The best constant in an uncertainty relation for ⟨r⁶⟩

(a) For a particle in two dimensions and ħ = 1, let K be the infimum of ⟨p²⟩⟨r⁶⟩^(1/3). Enclose K, and compare it with Heisenberg's 1 for ⟨p²⟩⟨r²⟩.
(b) For a particle in two dimensions and ħ = 1, let K be the infimum of ⟨p²⟩⟨r⁶⟩^(1/3) over states with angular momentum ℓ = 3. Enclose K, and compare it with Heisenberg's 16 for ⟨p²⟩⟨r²⟩.

Bounds are rounded outwards (lower ones down, upper ones up). Gaps and percentages come from the rounded numbers as printed, and a percentage after “at least” is rounded down.

(a) Dilating a state turns ⟨p²⟩ + ⟨r⁶⟩ into ⟨p²⟩/s² + s⁶⟨r⁶⟩. Minimizing over dilations shows that for H = p² + V, with V = r⁶, the lowest energy E₀ satisfies K = (3·2^(1/3)/8)E₀^(4/3). The ground state has no node, so work among radial states. Here ∇²ψ = ψ″ + ψ′/r, with weight r.

For real W(r), integrating ‖ψ′ + Wψ‖² by parts gives H = A†A + U, with A = d/dr + W and U = V + div W − W², where div W = W′ + W/r (it is enough to treat ψ that vanish near r = 0). As A†A ≥ 0, E₀ ≥ inf U, and a number lies under U if the difference can be written with no negative term.

With W = ar, U = r⁶ − a²r² + 2a, and inf U is largest near a = 1.32. For W = 3r/2,
  div W = 3 and W² = 9r²/4
  U = r⁶ − 9r²/4 + 3
  U − 5/3 = r⁶ − 9r²/4 + 4/3 = r²(r² − 1)² + 2(r² − 13/16)² + 5/384 ≥ 0
so E₀ ≥ 5/3 > 1.666. Hence K ≥ (3·2^(1/3)/8)(5/3)^(4/3) > 0.933.

With W = br³ + ar, U = (1 − b²)r⁶ − 2abr⁴ + (4b − a²)r² + 2a, and inf U is largest near a = 1.24 and b = 0.577. For W = 3r³/5 + 31r/25,
  div W = 12r²/5 + 62/25 and W² = 9r⁶/25 + 186r⁴/125 + 961r²/625
  U = 16r⁶/25 − 186r⁴/125 + 539r²/625 + 62/25
  U − 37/15 = 16r⁶/25 − 186r⁴/125 + 539r²/625 + 1/75 = (r² − 7/6)²(16r²/25 + 2/375) + 7r²/1875 + 41/6750 ≥ 0
so E₀ ≥ 37/15 > 2.466. Hence K ≥ (3·2^(1/3)/8)(37/15)^(4/3) > 1.574.

Upper bound. The mean energy of any trial state is at least E₀. The state ψ = e^(−ar²/2) has ⟨rⁿ⁺²⟩/⟨rⁿ⟩ = (n + 2)/(2a), and kinetic energy a. So ⟨H⟩ = a + 6/a³, which has a minimum near a = 2.06, and a = 2 gives E₀ ≤ 2 + 3/4 = 11/4 = 2.75.

A more flexible state does better. Take ψ = (1 + r²)φ with φ = e^(−3r²/2), so that ψ′/φ = −3r³ − r. Averaging over the normalized φ², ⟨rⁿ⁺²⟩/⟨rⁿ⟩ = (n + 2)/6, so ⟨r²⟩ = 1/3, ⟨r⁴⟩ = 2/9, ⟨r⁶⟩ = 2/9, ⟨r⁸⟩ = 8/27 and ⟨r¹⁰⟩ = 40/81. Then
  norm = ⟨r⁴ + 2r² + 1⟩ = 2/9 + 2/3 + 1 = 17/9
  kinetic = ⟨9r⁶ + 6r⁴ + r²⟩ = 2 + 4/3 + 1/3 = 11/3
  potential = ⟨r¹⁰ + 2r⁸ + r⁶⟩ = 40/81 + 16/27 + 2/9 = 106/81
and E₀ ≤ (11/3 + 106/81)/(17/9) = 403/153 < 2.634. The same formula turns these into K ≤ (3·2^(1/3)/8)(2.750)^(4/3) < 1.821 and K ≤ (3·2^(1/3)/8)(2.634)^(4/3) < 1.719.

So 1.574 ≤ K ≤ 1.719, a gap of 8.5% of K itself. Numerically (uncertified) K ≈ 1.6973. On the same scale the lower bounds 0.933 and 1.574 miss it by 45% and 7.3%, and the upper bounds 1.821 and 1.719 by 7.3% and 1.3%. Heisenberg's constant 1 is valid but at least 36% too small.

(b) Minimizing over dilations shows that for H = p² + V, with V = r⁶, the lowest energy E₀ with angular momentum ℓ = 3 satisfies K = (3·2^(1/3)/8)E₀^(4/3). Writing ψ = r³e^(3iθ)f(r) makes f a radial function in 8 dimensions, with ∇²f = f″ + 7f′/r and weight r⁷.

For real W(r), integrating ‖f′ + Wf‖² by parts gives H = A†A + U, with A = d/dr + W and U = V + div W − W², where div W = W′ + 7W/r (it is enough to treat f that vanish near r = 0).

With W = ar, U = r⁶ − a²r² + 8a, and inf U is largest near a = 2.63. For W = 5r/2,
  div W = 20 and W² = 25r²/4
  U = r⁶ − 25r²/4 + 20
  U − 111/8 = r⁶ − 25r²/4 + 49/8 = r²(r² − 3/2)² + 3(r² − 17/12)² + 5/48 ≥ 0
so E₀ ≥ 111/8 > 13.87. Hence K ≥ (3·2^(1/3)/8)(111/8)^(4/3) > 15.75.

Upper bound. The state f = e^(−ar²/2) has ⟨rⁿ⁺²⟩/⟨rⁿ⟩ = (n + 8)/(2a), and kinetic energy 4a. So ⟨H⟩ = 4a + 120/a³, which has a minimum near a = 3.08, and a = 3 gives E₀ ≤ 12 + 40/9 = 148/9 < 16.445.

A more flexible state does better. Take f = (1 + 2r²)φ with φ = e^(−2r²), so that f′/φ = −8r³. Averaging over the normalized φ², ⟨rⁿ⁺²⟩/⟨rⁿ⟩ = (n + 8)/8, so ⟨r²⟩ = 1, ⟨r⁴⟩ = 5/4, ⟨r⁶⟩ = 15/8, ⟨r⁸⟩ = 105/32 and ⟨r¹⁰⟩ = 105/16. Then
  norm = ⟨4r⁴ + 4r² + 1⟩ = 5 + 4 + 1 = 10
  kinetic = ⟨64r⁶⟩ = 120
  potential = ⟨4r¹⁰ + 4r⁸ + r⁶⟩ = 105/4 + 105/8 + 15/8 = 165/4
and E₀ ≤ (120 + 165/4)/10 = 129/8 = 16.125. The same formula turns these into K ≤ (3·2^(1/3)/8)(16.445)^(4/3) < 19.76 and K ≤ (3·2^(1/3)/8)(16.125)^(4/3) < 19.25.

Power means grow with the power, so Heisenberg's relation gives K ≥ 16, which beats completing the square here.

So 16.00 ≤ K ≤ 19.25, a gap of 17% of K itself. Numerically (uncertified) K ≈ 19.130. On the same scale the lower bounds 15.75 and 16.00 miss it by 18% and 16%, and the upper bounds 19.76 and 19.25 by 3.3% and 0.63%.